Raising a lower bound a few operators at a time: one C=S bond of thioacetaldehyde with the three bonds at C2 each 32° out of plane

Thioacetaldehyde (C₂H₄S, SMILES CC=S, with its heavy atoms numbered from the left), with the three bonds at C2 each 32° out of plane. Bond lengths in Å: C2–S 1.61. We keep 4 electrons in 4 localized RHF/cc-pVDZ orbitals, and freeze the other 28. Filled in the mean field: 1 = σ(C2–S), 2 = π(C2–S). Empty: 3 = π*(C2–S), 4 = σ*(C2–S).

Let a_p and b_p remove an up and a down electron from orbital p, and E_pq = a_p†a_q + b_p†b_q. Then H = Σ h_pq E_pq + ½ Σ (pq|rs) (E_pq E_rs − δ_qr E_ps) is defined by these rounded integrals, with h_pq = h_qp and (pq|rs) = (qp|rs) = (rs|pq). Any others are set to zero. That can drop small repulsion integrals. With that and the rounding, this H is only a model of the active space. Energies are in millihartree.
h11 = −2407, h22 = −1714, h33 = −1490, h44 = −1332, h12 = −2, h13 = 21, h14 = −102, h23 = −85, h24 = −43, h34 = −32
(11|11) = 689, (11|22) = 456, (11|33) = 439, (11|44) = 560, (22|22) = 412, (22|33) = 411, (22|44) = 419, (33|33) = 432, (33|44) = 427, (44|44) = 518
(12|12) = 50, (13|13) = 17, (14|14) = 120, (23|23) = 132, (24|24) = 24, (34|34) = 30
(11|13) = −12, (11|14) = 47, (11|23) = 28, (11|24) = 23, (11|34) = 4, (22|12) = 3, (22|13) = 7, (22|14) = 26, (22|23) = 34, (22|24) = 14, (33|12) = 9, (33|13) = 5, (33|14) = 32, (33|23) = 38, (33|24) = 7, (33|34) = 2, (44|13) = −7, (44|14) = 51, (44|23) = 30, (44|24) = 11
(12|13) = 4, (12|14) = 16, (12|23) = 24, (12|24) = −2, (12|34) = 30, (13|14) = 6, (13|23) = 11, (13|24) = 17, (13|34) = 3, (14|23) = 91, (14|24) = −2, (14|34) = −11, (23|24) = −6, (23|34) = −9, (24|34) = 3

E₀ is the lowest energy of this finite-basis H for N↑ = 2 up and N↓ = 2 down electrons. Write u_p = a_p†a_p and d_p = b_p†b_p for the occupations. ⟨H⟩ is linear in the moments, the expectation values of normal-ordered products, which make up the reduced density matrices (RDMs). As H is real, we can take the state to be real, so that a product and its adjoint have the same moment. We also average every state over exchanging up and down, so that ⟨d1⟩ = ⟨u1⟩ and so on. Minimizing ⟨H⟩ over all values of the moments that meet a chosen set of necessary conditions is a semidefinite program, and gives a lower bound (the variational 2-RDM method, or bootstrap).

The N-representability conditions that we impose are:
- Sum rules: ⟨(N↑ − 2)X⟩ = ⟨(N↓ − 2)X⟩ = 0, where X is 1, a_p†a_q or b_p†b_q.
- Products of occupations have the moments of some probability distribution over determinants. Any other moment has the box bounds ±0.5.
- The square O†O has ⟨O†O⟩ ≥ 0 for every real combination O of the operators in a chosen basis, so that their moment matrix ⟨A†B⟩ is positive semidefinite. It has a block for each way of changing N↑ and N↓, up to exchanging them: a†a (with b†b and 1), a†b, aa, ba, a†a†, a†b†, a and a†. Complete blocks give the P (pair), Q (hole pair) and G (particle–hole) conditions.

This H is small enough to diagonalize, so we do that first. To make a trial state, we take the main kets of the exact lowest state, and optimize and round their amplitudes. This trial state, which we don't normalize, gives an upper bound. In its kets, pq creates the singlet pair a_p†b_q† + a_q†b_p†, and pp creates a_p†b_p†.
ψ = 100|11 22⟩ − 24|11 33⟩ − 6|22 44⟩ − 3|14 23⟩ + 2|12 33⟩ + 2|12 34⟩ + 2|33 44⟩
Its energy is U ≈ −5470.919, and its correlation energy, counted from its first ket, is 54. The orbitals hold 1.98, 1.88, 0.12 and 0.01 electrons, each rounded separately. By the gap we mean U minus the lower bound, and by a gain or loss a rise or fall of the lower bound. We also solve with complete blocks beforehand, and use that bound and E₀ to judge our progress and decide when to stop.

We start with an empty basis. The bound is then −7779.

At each step we look for single operators or small groups that would rule out the current minimizer, and shortlist them, mainly by cheap estimates that use ψ. We try each candidate by solving again, and keep the one that raises the bound most per operator. Those that we show or work through are picked afterwards: the winner, and a sample that favours large gains and violations. Choices are made before rounding, and ties or very near ties are broken arbitrarily. Gains, losses and computed bounds follow from the rounded gaps, so a very small gain or loss shows as zero. Moments, matrix entries, weights and other diagnostics are each rounded from unrounded values, so they can disagree in the last digits, or show as zero when small. Numbers are computed in floating point unless they are called proved. Proved bounds are rounded outwards, and the windows between them come from the printed numbers, as do percentages. By the minimizer we mean the optimal moments, taken near their analytic centre if they aren't unique.

In tables, O combines the new operators, and perhaps some already in the basis, so that its square has a negative average at the minimizer.

Step 1. The gap is 2308. We try 22 candidates, and show 8.
The off-diagonal moments that lower the minimizer's energy most, relative to ψ, are ⟨a1†b3†b2a4⟩ = −0.5 (0.01 in ψ; coefficient 364 in ⟨H⟩, counting every term with this moment), ⟨a1†b2†b3a4⟩ = −0.5 (−0.05 in ψ; coefficient 364 in ⟨H⟩), ⟨a1†a2†a4a3⟩ = 0.5 (0.03 in ψ; coefficient −296 in ⟨H⟩) and ⟨a2†b3†b2a3⟩ = −0.5 (0.00 in ψ; coefficient 264 in ⟨H⟩).
add | O | ⟨O†O⟩ | in ψ | gain
a1†a4, a2†a3, b1†b4 | a1†a4 + a2†a3 + b1†b4 | −3.0 | 0.12 | 424
a1†b3, a1†b4 | a1†b3 − a1†b4 | −2.0 | 0.01 | 8
a2†b1, a3†b4 | a2†b1 − a3†b4 | −1.0 | 0.08 | 182
b3a2, b2a3 | b3a2 + b2a3 | −1.0 | 0.01 | 132
b4a2, b1a3 | b4a2 + b1a3 | −1.0 | 0.08 | 182
a1†b3†, a1†b4† | a1†b3† + a1†b4† | −2.0 | 0.01 | 8
a2†b4†, a3†b1† | a2†b4† + a3†b1† | −1.0 | 0.08 | 182
a3†b1†, a4†b1† | a3†b1† + a4†b1† | −2.0 | 0.01 | 8
We keep a1†a4, a2†a3 and b1†b4.

The dual solution is a certificate: it writes ⟨H⟩ as the bound plus nonnegative terms, such as weighted squares. A term's slack is its value in ψ, so the slacks add up to the gap and show where the bound, or ψ, falls short. In a tight certificate, an operator's square can therefore have a large weight only if the operator nearly annihilates ψ. A certificate's split into squares isn't unique, so squares that we quote in different places can come from different splits.

Step 2. The gap is 1884. We try 34 candidates, and show 12.
(a) The minimizer has ⟨a1†b4†b2a4⟩ = 0.5 (0.00 in ψ; coefficient −8 in ⟨H⟩), ⟨u4⟩ = 0, ⟨u1u4⟩ = 0 and ⟨u2u4⟩ = 0. For O = a1†a4 − b2†b4,
⟨O†O⟩ = [⟨u4⟩ − ⟨u1u4⟩] + [⟨u4⟩ − ⟨u2u4⟩] − 2⟨a1†b4†b2a4⟩ = 0.00 + 0.00 − 1.00 = −1.00, against 0.01 in ψ.
Adding b2†b4 would constrain ⟨a2†b3†b2a4⟩, ⟨u4a1†a2⟩ and ⟨a1†b4†b2a4⟩, whose box-bound terms have slack 12 + 5 + 4 = 21. It gains 24. The new minimizer satisfies this square mainly by moving ⟨a1†b4†b2a4⟩ from 0.5 to 0.
(b) The minimizer has ⟨a1†b2†b3a4⟩ = −0.5 (−0.05 in ψ; coefficient 364 in ⟨H⟩), ⟨a2†b2†b3a3⟩ = −0.5 (−0.23 in ψ; coefficient 264 in ⟨H⟩), ⟨u2⟩ = 1, ⟨u3⟩ = 0, ⟨u2u3⟩ = 0 and ⟨a1†a3†a4a2⟩ = 0. For O = a1†a4 + a2†a3 + 0.7 b3†b2,
⟨O†O⟩ = [⟨u4⟩ − ⟨u1u4⟩] + [⟨u3⟩ − ⟨u2u3⟩] + 0.49[⟨u2⟩ − ⟨u2u3⟩] − 2⟨a1†a3†a4a2⟩ + 1.4⟨a1†b2†b3a4⟩ + 1.4⟨a2†b2†b3a3⟩ = 0.00 + 0.00 + 0.49 + 0.00 − 0.70 − 0.70 = −0.91, against 0.17 in ψ.
Adding b3†b2 would constrain ⟨a1†b2†b3a4⟩, ⟨a1†a2†a4a3⟩ and ⟨a2†b2†b3a3⟩, whose box-bound terms have slack 165 + 140 + 72 = 377. It gains 393.
(c) The minimizer has ⟨a2†b3†b2a3⟩ = −0.5 (0.00 in ψ; coefficient 264 in ⟨H⟩). For O = a2†a3 + b2†b3,
⟨O†O⟩ = 2[⟨u3⟩ − ⟨u2u3⟩] + 2⟨a2†b3†b2a3⟩ = 0.00 − 1.00 = −1.00, against 0.12 in ψ.
Adding b2†b3 would constrain ⟨a2†b3†b2a3⟩, whose box-bound term has slack 133. It gains 132.
Gains from other candidates: u1 → 30; a2†a1, b1†b2 and b1†b3 → 254; a3†a1 → 12; a3†a4 → 64; b1†b2 → 82; d3 → 28; b3†b4 → 82; b3a2 and b2a3 → 132; a2†b3† and a3†b2† → 132.
We keep b3†b2, which moves an electron from π(C2–S) to π*(C2–S). To see why a2†a3 and b3†b2 go together, note that a2†a3|11 33⟩ = b3†b2|11 22⟩. These kets have amplitudes −24 and 100 in ψ, so they cancel in a2†a3 + 0.24 b3†b2. Its square averages to 0.0038 in ψ, against 0.058 for a2†a3 alone. The new certificate has b3†b2 in the square of a1†a4 + 0.81 b1†b4 + 0.73 a2†a3 + 0.38 b3†b2, with weight 482, and its cross terms with b3†b2 supply all of the coefficient 364 of ⟨a1†b2†b3a4⟩ in ⟨H⟩.

Step 3. The gap is 1491. We try 35 candidates, and show 14.
Terms with most slack, taking at most one from each block: 264(0.5 + ⟨a2†b3†b2a3⟩) has 133; 240(0.5 + ⟨a1†b1†b4a4⟩) has 105.
(a) The minimizer has ⟨a2†b3†b2a3⟩ = −0.5 (0.00 in ψ; coefficient 264 in ⟨H⟩), ⟨u3⟩ = 0.03 and ⟨u2u3⟩ = 0. For O = a2†a3 + b2†b3,
⟨O†O⟩ = 2[⟨u3⟩ − ⟨u2u3⟩] + 2⟨a2†b3†b2a3⟩ = 0.06 − 1.00 = −0.94, against 0.12 in ψ.
Adding b2†b3 would constrain ⟨a2†b3†b2a3⟩, whose box-bound term has slack 133. It gains 136.
(b) The minimizer has ⟨u2a1†a4⟩ = 0.5 (0.00 in ψ; coefficient 112 in ⟨H⟩), ⟨u2⟩ = 0.97, ⟨u4⟩ = 0.02 and ⟨u1u4⟩ = 0. For O = a1†a4 − 0.4 u2,
⟨O†O⟩ = [⟨u4⟩ − ⟨u1u4⟩] + 0.16⟨u2⟩ − 0.8⟨u2a1†a4⟩ = 0.02 + 0.16 − 0.40 = −0.22, against 0.16 in ψ.
Adding u2 would constrain ⟨d2a1†a4⟩ and ⟨d2a2†a3⟩, whose box-bound terms have slack 22 + 7 = 29. It gains 22.
(c) The minimizer has ⟨u2d3⟩ = 0.03. For O = a2†b3† + a3†b2†,
⟨O†O⟩ = 2[1 − ⟨u2⟩ − ⟨u3⟩ + ⟨u2d3⟩] + 2⟨a2†b3†b2a3⟩ = 0.06 − 1.00 = −0.94, against 0.012 in ψ.
Adding a2†b3† and a3†b2† would constrain ⟨a2†b3†b2a3⟩, whose box-bound term has slack 133. They gain 116.
Gains from other candidates: u1 → 30; a1†a2, b1†b2 and b1†b3 → 244; a2†a1 → 120; a2†a4 → 40; a3†a4 → 82; a4†a1 → 109; b1†b2 → 101; b3†b4 → 99; b4†b1 → 114; d4 → 36; b3a2 and b2a3 → 116.
We keep b2†b3, which moves an electron from π*(C2–S) to π(C2–S). The new certificate has b2†b3 in the square of a2†a3 + 0.92 b2†b3 − 0.86 b1†b4 − 0.36 a1†a4 + …, with weight 143, and its cross terms with b2†b3 supply all of the coefficient 264 of ⟨a2†b3†b2a3⟩ in ⟨H⟩.

Step 4. The gap is 1355. We try 34 candidates, and show 13.
(a) The minimizer has ⟨u2a1†a3⟩ = 0.5 (0.00 in ψ; coefficient −68 in ⟨H⟩), ⟨a1†b2†b3a2⟩ = −0.5 (0.00 in ψ; coefficient 96 in ⟨H⟩), ⟨u1⟩ = 0.98, ⟨u3⟩ = 0.06, ⟨u1u2⟩ = 0.94, ⟨u2u3⟩ = 0, ⟨a1†a3⟩ = 0 and ⟨a2†b3†b2a3⟩ = −0.04. For O = a2†a1 + 0.7 a2†a3 + 0.7 b2†b3,
⟨O†O⟩ = [⟨u1⟩ − ⟨u1u2⟩] + 0.98[⟨u3⟩ − ⟨u2u3⟩] + 1.4[⟨a1†a3⟩ − ⟨u2a1†a3⟩] + 1.4⟨a1†b2†b3a2⟩ + 0.98⟨a2†b3†b2a3⟩ = 0.04 + 0.06 − 0.70 − 0.70 − 0.04 = −1.34, against 0.12 in ψ.
Adding a2†a1 would constrain ⟨a1†b3†b2a2⟩, ⟨a1†b2†b3a2⟩, ⟨a1†b1†b4a2⟩ and ⟨u2a1†a3⟩, whose box-bound terms have slack 48 + 48 + 32 + 9 = 137. It gains 157.
(b) The minimizer has ⟨a1†b1†b4a4⟩ = −0.5 (−0.06 in ψ; coefficient 240 in ⟨H⟩), ⟨u4⟩ = 0.02, ⟨u1d1⟩ = 0.97 and ⟨u4d4⟩ = 0. For O = a1†b1† + 0.4 a4†b4†,
⟨O†O⟩ = [1 − 2⟨u1⟩ + ⟨u1d1⟩] + 0.16[1 − 2⟨u4⟩ + ⟨u4d4⟩] + 0.8⟨a1†b1†b4a4⟩ = 0.01 + 0.15 − 0.40 = −0.24, against 0.11 in ψ.
Adding a1†b1† and a4†b4† would constrain ⟨a1†b1†b4a4⟩, whose box-bound term has slack 105. They gain 85.
(c) The minimizer has ⟨a1†b4†b3a4⟩ = 0.5 (0.00 in ψ; coefficient −44 in ⟨H⟩), ⟨u1u4⟩ = 0 and ⟨u3u4⟩ = 0.02. For O = a1†a4 − b3†b4,
⟨O†O⟩ = [⟨u4⟩ − ⟨u1u4⟩] + [⟨u4⟩ − ⟨u3u4⟩] − 2⟨a1†b4†b3a4⟩ = 0.02 + 0.00 − 1.00 = −0.98, against 0.01 in ψ.
Adding b3†b4 would constrain ⟨u4a1†a3⟩, ⟨a1†b4†b3a4⟩ and ⟨a2†b4†b3a3⟩, whose box-bound terms have slack 33 + 22 + 18 = 73. It gains 98.
Gains from other candidates: a1†a2 → 125; a1†a2, a1†a3 and b1†b2 → 268; a1†a3 → 59; a2†a4 → 51; a3†a1 → 46; a3†a4 → 100; b1†b3 → 42; d2 → 28; b4†b2 → 15; b1a1 and b4a4 → 85.
We keep a2†a1, which moves an electron from σ(C2–S) to π(C2–S). The new certificate has a2†a1 in the square of a1†a4 + 0.47 a2†a1 + 0.26 b2†b3 + 0.26 b3†b2 + …, with weight 394, and its cross terms with a2†a1 supply all of the coefficient 96 of ⟨a1†b2†b3a2⟩ in ⟨H⟩.

Step 5. The gap is 1198. We try 33 candidates, and show 10.
(a) The minimizer has ⟨a1†b4†b3a2⟩ = −0.5 (0.00 in ψ; coefficient 120 in ⟨H⟩), ⟨u1d4⟩ = 0.01 and ⟨u2d3⟩ = 0.09. For O = b4a1 + 0.9 b3a2,
⟨O†O⟩ = ⟨u1d4⟩ + 0.81⟨u2d3⟩ + 1.8⟨a1†b4†b3a2⟩ = 0.01 + 0.07 − 0.90 = −0.82, against 0.006 in ψ.
Adding b4a1 and b3a2 would constrain ⟨a1†b4†b3a2⟩, whose box-bound term has slack 60. They gain 56.
(b) The minimizer has ⟨a1†b1†b4a4⟩ = −0.5 (−0.06 in ψ; coefficient 240 in ⟨H⟩), ⟨u1⟩ = 0.99, ⟨u4⟩ = 0.01 and ⟨u1u4⟩ = 0. For O = a1†a4 + 0.4 b4†b1,
⟨O†O⟩ = [⟨u4⟩ − ⟨u1u4⟩] + 0.16[⟨u1⟩ − ⟨u1u4⟩] + 0.8⟨a1†b1†b4a4⟩ = 0.01 + 0.16 − 0.40 = −0.23, against 0.12 in ψ.
Adding b4†b1 would constrain ⟨a1†b1†b4a4⟩ and ⟨a1†b2†b1a4⟩, whose box-bound terms have slack 105 + 32 = 137. It gains 144.
Gains from other candidates: a1†a2 → 46; a1†a3 → 63; a2†a4 → 54; a3†a1 → 50; a4†a1 → 127; b2†b4 → 44; b4†b3 → 94; a1†b3 and a2†b4 → 60.
We keep b4†b1, which moves an electron from σ(C2–S) to σ*(C2–S). Note that a1†a4|22 44⟩ = b4†b1|11 22⟩. These kets have amplitudes −6 and 100 in ψ, so they cancel in a1†a4 + 0.06 b4†b1. Its square averages to 0.0032 in ψ, against 0.0069 for a1†a4 alone. The new certificate has b4†b1 in the square of a1†a4 + 0.29 a2†a3 + 0.27 a2†a1 + 0.12 b4†b1 + …, with weight 987, and its cross terms with b4†b1 supply all of the coefficient 240 of ⟨a1†b1†b4a4⟩ in ⟨H⟩.

Step 6. The gap is 1054. We try 32 candidates, and show 7.
Off the diagonal, the energy is lowered most by ⟨d4a1†a4⟩ = −0.5 (0.00 in ψ; coefficient 204 in ⟨H⟩), ⟨d1a1†a4⟩ = −0.5 (0.00 in ψ; coefficient 188 in ⟨H⟩), ⟨d3a2†a3⟩ = −0.5 (0.00 in ψ; coefficient 152 in ⟨H⟩) and ⟨d2a2†a3⟩ = −0.5 (0.00 in ψ; coefficient 136 in ⟨H⟩).
The minimizer has ⟨a1†b4†b3a2⟩ = −0.5 (0.00 in ψ; coefficient 120 in ⟨H⟩), ⟨u3⟩ = 0.10, ⟨u4⟩ = 0.01, ⟨u1d3⟩ = 0.10 and ⟨u2d4⟩ = 0.01. For O = a1†b3 − a2†b4,
⟨O†O⟩ = [⟨u3⟩ − ⟨u1d3⟩] + [⟨u4⟩ − ⟨u2d4⟩] + 2⟨a1†b4†b3a2⟩ = 0.00 + 0.00 − 1.00 = −1.00, against 0.01 in ψ.
Adding a1†b3 and a2†b4 would constrain ⟨a1†b4†b3a2⟩, whose box-bound term has slack 60. They gain 59.
Other candidates:
add | O | ⟨O†O⟩ | in ψ | gain
u2 | a1†a4 + b1†b4 − 0.8 u2 | −1.0 | 0.62 | 29
a2†a4 | a1†a4 − a2†a4 | −1.0 | 0.01 | 58
b2†b4 | a1†a4 − b2†b4 | −1.0 | 0.01 | 44
d3 | d3 − 0.8 a1†a4 + 0.8 b1†b4 | −1.5 | 0.06 | 44
b3†b4 | a1†a4 − b3†b4 | −1.0 | 0.01 | 120
b4a1, b3a2 | b4a1 + 0.9 b3a2 | −0.81 | 0.006 | 55
We keep b3†b4, which moves an electron from σ*(C2–S) to π*(C2–S). Since b3†b4 takes an electron from the nearly empty σ*(C2–S), it nearly annihilates ψ, and its square averages to only 0.0061 there. The new certificate has b3†b4 in the square of b3†b4 + 0.32 b1†b4 + 0.23 a2†a1 − 0.14 b2†b3 + …, with weight 266, and its cross terms with b3†b4 supply all of the coefficient 120 of ⟨a1†b3†b4a2⟩ in ⟨H⟩.

Step 7. The gap is 934. We try 33 candidates, and show 6.
Terms with most slack: 120(0.5 + ⟨a1†b4†b3a2⟩) has 60; 100(0.5 + ⟨a1†b2†b1a2⟩) has 50.
add | O | ⟨O†O⟩ | in ψ | gain
a1†a3 | a1†a3 + 0.7 b1†b4 + 0.7 b3†b4 | −1.4 | 0.01 | 81
a3†a4 | a3†a4 + b3†b4 | −1.0 | 0.02 | 64
a4†a3 | a4†a3 + 0.8 b3†b4 + 0.7 a2†a1 | −1.4 | 0.08 | 91
b2†b4 | b2†b4 − 0.7 b1†b4 − 0.7 b3†b4 | −1.4 | 0.01 | 50
a1†b3, a2†b4 | a1†b3 − a2†b4 | −1.0 | 0.01 | 58
a1†b4†, a2†b3† | a1†b4† + 0.9 a2†b3† | −0.81 | 0.006 | 55
We keep a4†a3, which moves an electron from π*(C2–S) to σ*(C2–S). The new certificate has a4†a3 in the square of a1†a4 + 0.34 a4†a3 + 0.29 b3†b4 + 0.25 a2†a1 + …, with weight 304, and its cross terms with a4†a3 supply all of the coefficient 60 of ⟨a3†b3†b4a4⟩ in ⟨H⟩.

Step 8. The gap is 843. We try 32 candidates, and show 8.
(a) The minimizer has ⟨a1†b4†b3a2⟩ = −0.5 (0.00 in ψ; coefficient 120 in ⟨H⟩), ⟨u1d4⟩ = 0.02 and ⟨u2d3⟩ = 0.14. For O = b4a1 + 0.9 b3a2,
⟨O†O⟩ = ⟨u1d4⟩ + 0.81⟨u2d3⟩ + 1.8⟨a1†b4†b3a2⟩ = 0.02 + 0.11 − 0.90 = −0.77, against 0.006 in ψ.
Adding b4a1 and b3a2 would constrain ⟨a1†b4†b3a2⟩, whose box-bound term has slack 60. They gain 54.
(b) The minimizer has ⟨u3a1†a2⟩ = 0.5 (0.00 in ψ; coefficient −8 in ⟨H⟩), ⟨d3a1†a3⟩ = −0.5 (0.00 in ψ; coefficient 20 in ⟨H⟩), ⟨d3a2†a3⟩ = −0.5 (0.00 in ψ; coefficient 152 in ⟨H⟩), ⟨u1⟩ = 0.98, ⟨u3⟩ = 0.14, ⟨u1u3⟩ = 0.14, ⟨u2u3⟩ = 0, ⟨d1a1†a3⟩ = 0.5 and ⟨d1a2†a3⟩ = 0.5. For O = b1†b3 + 0.9 b2†b3 + 0.8 u3 − 0.5 u1,
⟨O†O⟩ = [⟨u3⟩ − ⟨u1u3⟩] + 0.81[⟨u3⟩ − ⟨u2u3⟩] + 0.64⟨u3⟩ + 0.25⟨u1⟩ − 1.8⟨u3a1†a2⟩ + 1.6⟨d3a1†a3⟩ − ⟨d1a1†a3⟩ + 1.44⟨d3a2†a3⟩ − 0.9⟨d1a2†a3⟩ − 0.8⟨u1u3⟩ = 0.45 (diagonal) − 3.48 (cross terms) = −3.03, against 0.30 in ψ.
Adding u1, u3 and b1†b3 would constrain ⟨a3†a4⟩, ⟨a1†b3†b2a3⟩, ⟨d1a1†a4⟩, ⟨d1a1†a3⟩ and 13 more, whose box-bound terms have slack 39 + 22 + 20 + 20 + 94 = 195. They gain 171, and separately they gain 48, 37 and 56.
(c) The minimizer has ⟨a1†b2†b1a2⟩ = −0.5 (0.00 in ψ; coefficient 100 in ⟨H⟩) and ⟨u1u2⟩ = 0.84. For O = a2†a1 + b2†b1,
⟨O†O⟩ = 2[⟨u1⟩ − ⟨u1u2⟩] + 2⟨a1†b2†b1a2⟩ = 0.28 − 1.00 = −0.72, against 0.12 in ψ.
Adding b2†b1 would constrain ⟨a1†b4†b3a2⟩ and ⟨a1†b2†b1a2⟩, whose box-bound terms have slack 60 + 50 = 110. It gains 99.
Gains from other candidates: a1†a3 → 83; b2†b4 → 56; d3 → 85; b4†b3 → 81; a1†b4† and a2†b3† → 54.
We keep b2†b1, which moves an electron from σ(C2–S) to π(C2–S). The new certificate has b2†b1 in the square of b2†b1 + 0.92 b3†b4 + 0.73 a4†a3 + 0.61 a2†a1 + …, with weight 82, and its cross terms with b2†b1 supply all of the coefficient 100 of ⟨a1†b2†b1a2⟩ in ⟨H⟩.

Step 9. The gap is 744. We try 30 candidates, and show 8.
(a) The minimizer has ⟨d4a1†a4⟩ = −0.5 (0.00 in ψ; coefficient 204 in ⟨H⟩), ⟨d4a3†a4⟩ = 0.5 (0.00 in ψ; coefficient 0 in ⟨H⟩), ⟨u4⟩ = 0.01, ⟨u1u4⟩ = 0, ⟨u3u4⟩ = 0 and ⟨u4a1†a3⟩ = 0.00. For O = u4 + 0.7 b1†b4 − 0.7 b3†b4,
⟨O†O⟩ = ⟨u4⟩ + 0.49[⟨u4⟩ − ⟨u1u4⟩] + 0.49[⟨u4⟩ − ⟨u3u4⟩] + 1.4⟨d4a1†a4⟩ − 1.4⟨d4a3†a4⟩ + 0.98⟨u4a1†a3⟩ = 0.01 + 0.00 + 0.00 − 0.70 − 0.70 + 0.00 = −1.39, against 0.01 in ψ.
Adding u4 would constrain ⟨a3†a4⟩, ⟨d4a1†a4⟩, ⟨d4a3†a4⟩, ⟨u4a1†a2⟩ and 2 more, whose box-bound terms have slack 39 + 28 + 6 + 5 + 8 = 86. It gains 91.
(b) The minimizer has ⟨d1a1†a4⟩ = −0.5 (0.00 in ψ; coefficient 188 in ⟨H⟩) and ⟨u1⟩ = 0.99. For O = a1†a4 + 0.4 d1,
⟨O†O⟩ = [⟨u4⟩ − ⟨u1u4⟩] + 0.16⟨u1⟩ + 0.8⟨d1a1†a4⟩ = 0.01 + 0.16 − 0.40 = −0.23, against 0.17 in ψ.
Adding d1 would constrain ⟨d1a1†a4⟩, ⟨u1a3†a4⟩, ⟨d1a2†a3⟩, ⟨d1a1†a2⟩ and 2 more, whose box-bound terms have slack 20 + 16 + 5 + 3 + 2 = 46. It gains 55.
(c) The minimizer has ⟨a1†b3†b1a4⟩ = −0.5 (0.00 in ψ; coefficient 24 in ⟨H⟩), ⟨a1†b4†b3a3⟩ = −0.5 (0.00 in ψ; coefficient 12 in ⟨H⟩), ⟨u3⟩ = 0.24 and ⟨u1u3⟩ = 0.24. For O = a1†a3 + 0.7 b1†b4 + 0.7 b3†b4,
⟨O†O⟩ = [⟨u3⟩ − ⟨u1u3⟩] + 0.49[⟨u4⟩ − ⟨u1u4⟩] + 0.49[⟨u4⟩ − ⟨u3u4⟩] + 1.4⟨a1†b3†b1a4⟩ + 1.4⟨a1†b4†b3a3⟩ − 0.98⟨u4a1†a3⟩ = 0.00 + 0.00 + 0.00 − 0.70 − 0.70 + 0.00 = −1.40, against 0.01 in ψ.
Adding a1†a3 would constrain ⟨a3†a4⟩, ⟨a1†b3†b2a3⟩, ⟨a1†b2†b3a3⟩, ⟨u1a3†a4⟩ and 6 more, whose box-bound terms have slack 39 + 22 + 21 + 16 + 42 = 140. It gains 91.
Gains from other candidates: the constant → 38; a2†a4 → 67; b2†b4 → 58; a1†b2 and a2†b1 → 44; a1†b1† and a2†b2† → 49.
We keep u4, which counts the up electrons in σ*(C2–S).

Step 10. The gap is 653. We try 27 candidates, and show 6.
Off the diagonal, the energy is lowered most by ⟨a1†a4⟩ = 0.25 (0.00 in ψ; coefficient −408 in ⟨H⟩), ⟨d1a1†a4⟩ = −0.5 (0.00 in ψ; coefficient 188 in ⟨H⟩) and ⟨d3a2†a3⟩ = −0.5 (0.00 in ψ; coefficient 152 in ⟨H⟩).
add | O | ⟨O†O⟩ | in ψ | gain
1 | a1†a4 + b1†b4 − 0.7 a2†a3 − 0.7 b2†b3 − 0.7 | −0.65 | 0.51 | 17
a1†a3 | a1†a3 + b1†b4 | −1.0 | 0.01 | 98
a2†a4 | a2†a4 − 0.7 b1†b4 + 0.7 b3†b4 | −1.4 | 0.01 | 59
d2 | a1†a4 + b1†b4 − 0.9 d2 | −1.2 | 0.78 | 48
b3†b1 | a1†a4 − b3†b4 + 0.9 b3†b1 | −1.2 | 0.77 | 61
a1†b1†, a2†b2† | a1†b1† + a2†b2† | −1.0 | 0.06 | 50
We keep a1†a3, which moves an electron from π*(C2–S) to σ(C2–S). Since a1†a3 puts an electron into the nearly full σ(C2–S), it nearly annihilates ψ, and its square averages to only 0.0020 there. The new certificate has a1†a3 in the square of a1†a3 − 0.11 u4 + 0.05 b2†b3 + 0.05 b3†b2 + …, with weight 409, and its cross terms with a1†a3 supply all of the coefficient 44 of ⟨a1†b3†b2a3⟩ in ⟨H⟩.

Steps 11 to 25, showing only what we keep:
step | gap | add | O | ⟨O†O⟩ | in ψ | gain
11 | 555 | a1†a2 | a1†a2 + 0.8 b2†b1 | −0.63 | 0.043 | 69
12 | 486 | b2†b4 | b2†b4 − 0.7 a1†a2 − 0.7 u4 | −1.4 | 0.01 | 70
13 | 416 | u1 | b2†b4 + b3†b4 + 0.7 u1 | −0.90 | 0.50 | 72
14 | 344 | b1†b3 | a1†a2 + b1†b3 | −1.0 | 0.01 | 79
15 | 264.9 | a4†a2 | b1†b3 − b1†b4 + 0.8 a4†a2 | −1.0 | 0.58 | 74.7
16 | 190.2 | d2 | a1†a3 − a1†a4 + d2 − 0.9 a1†a2 | −1.9 | 1.0 | 61.9
17 | 128.3 | a3†a4 | a3†a4 + b3†b4 | −1.0 | 0.02 | 40.2
18 | 88.1 | a2†a4 | a2†a4 + b2†b4 | −1.0 | <0.01 | 29.6
19 | 58.5 | a3†a2 | a2†a3 + b2†b3 + 0.4 a3†a2 + 0.4 b3†b2 | −0.081 | 0.063 | 22.9
20 | 35.6 | a3†a1 | b1†b3 + 0.5 a3†a1 | −0.27 | 0.24 | 17.2
21 | 18.40 | b1†b2 | a1†a2 + b1†b2 | −0.17 | 0.017 | 4.76
22 | 13.64 | 1 | b1†b2 − 0.8 u1 − 0.6 b2†b4 + 0.8 | −0.029 | 0.012 | 3.80
23 | 9.84 | a4†a1 | a2†a3 + b2†b3 + 0.25 a3†a2 + 0.25 b3†b2 + 0.1 a4†a1 + 0.1 b4†b1 | −0.0027 | 0.0053 | 1.33
24 | 8.51 | b2a2, b3a3, b4a4 | b3a3 + 0.4 b4a4 + 0.3 b2a2 | −0.089 | 0.0047 | 2.22
25 | 6.29 | b1a1 | b4a4 + 0.1 b1a1 | −0.0055 | 0.0015 | 0.60

With 29 operators added, the bound is −5476.61 and the gap is 5.69. We stop here to keep the program small.

If a square averages to −v at the minimizer, forcing it up to zero should raise the bound by about kv²/2, where k is its stiffness. A new operator often gains more than that, since it allows other squares too. One extra solve gives the stiffness of every square: 1/k = gᵀ(∇²Φ)⁻¹g, where g is the gradient of that average with respect to the independent moments, and Φ = −μ Σ log det is the interior-point solver's barrier, summed over the blocks and scalar inequalities, at the central path's point with μ = gap/200. These estimates can be a poor guide, so we leave them out at steps where box bounds account for much of the gap.

To judge what completing one block would gain, we can add up kv²/2 over the negative eigenvectors that it would have at the last minimizer:
block | lowest eigenvalue | Σ kv²/2 | gain
a†a | −0.015 | 0.45 | 0.89
a†b | −0.015 | 0.69 | 1.71
aa | −0.0010 | 0.11 | 0.14
ba | −0.014 | 0.62 | 0.85
a†a† | −0.0010 | 0.11 | 0.14
a†b† | −0.012 | 0.44 | 1.29
Completing every block, which gives all of P, Q and G, would leave a gap of 2.653. Adding the T1 and T2 conditions as well, ⟨O†O + OO†⟩ ≥ 0 for every cubic O, would leave 0.953.

To see which of the first 18 choices still matter, we take each out of the final basis in turn:
operators | gain when added | loss if removed now
a1†a4, a2†a3, b1†b4 | 424 | 398
b3†b2 | 393 | 7.89
b2†b3 | 136 | 117.0
a2†a1 | 157 | 1.00
b4†b1 | 144 | 1.07
b3†b4 | 120 | 38.3
a4†a3 | 91 | 0.98
b2†b1 | 99 | 1.04
u4 | 91 | 108.2
a1†a3 | 98 | 17.49
a1†a2 | 69 | 3.91
b2†b4 | 70 | 56.7
u1 | 72 | 138.6
b1†b3 | 79 | 54.1
a4†a2 | 74.7 | 1.72
d2 | 61.9 | 53.5
a3†a4 | 40.2 | 30.9
a2†a4 | 29.6 | 27.9

The sum-of-squares certificate for the conditions that we chose, rounded to rational numbers and verified in exact arithmetic, proves E₀ ≥ −5476.61. These are some of its main squares:
weight | operator | slack
762 | b1†b4 + 0.25 b2†b3 + 0.17 a2†a3 + 0.15 a1†a4 + … | 0.7
494 | a1†a4 + 0.22 b2†b4 + 0.12 a1†a2 − 0.1 a1†a3 + … | 0.4
368 | u1 + 0.9 u4 + 0.22 a2†a4 − 1.05 + … | 0.5
232 | a3†a4 + 0.88 a1†a2 + 0.3 a2†a1 + 0.26 a4†a3 + … | 1.1
187 | b2†b3 + 0.46 a2†a3 − 0.31 a2†a4 − 0.3 b3†b4 + … | 0.4
58 | b3a3 + 0.24 b2a2 + … | 0.1
Note that u1|11 22⟩ = |11 22⟩. So this ket of ψ is annihilated by u1 − 1. Its square averages to 0.008 in ψ, against 1.0 for u1 alone.

With the trial state, we have proved −5476.61 ≤ E₀ ≤ −5470.91, a window of 5.70, or 11% of ψ's correlation energy. Our earlier diagonalization gave E₀ ≈ −5471.87, so the lower bound is off by 4.74 and the upper by 0.96.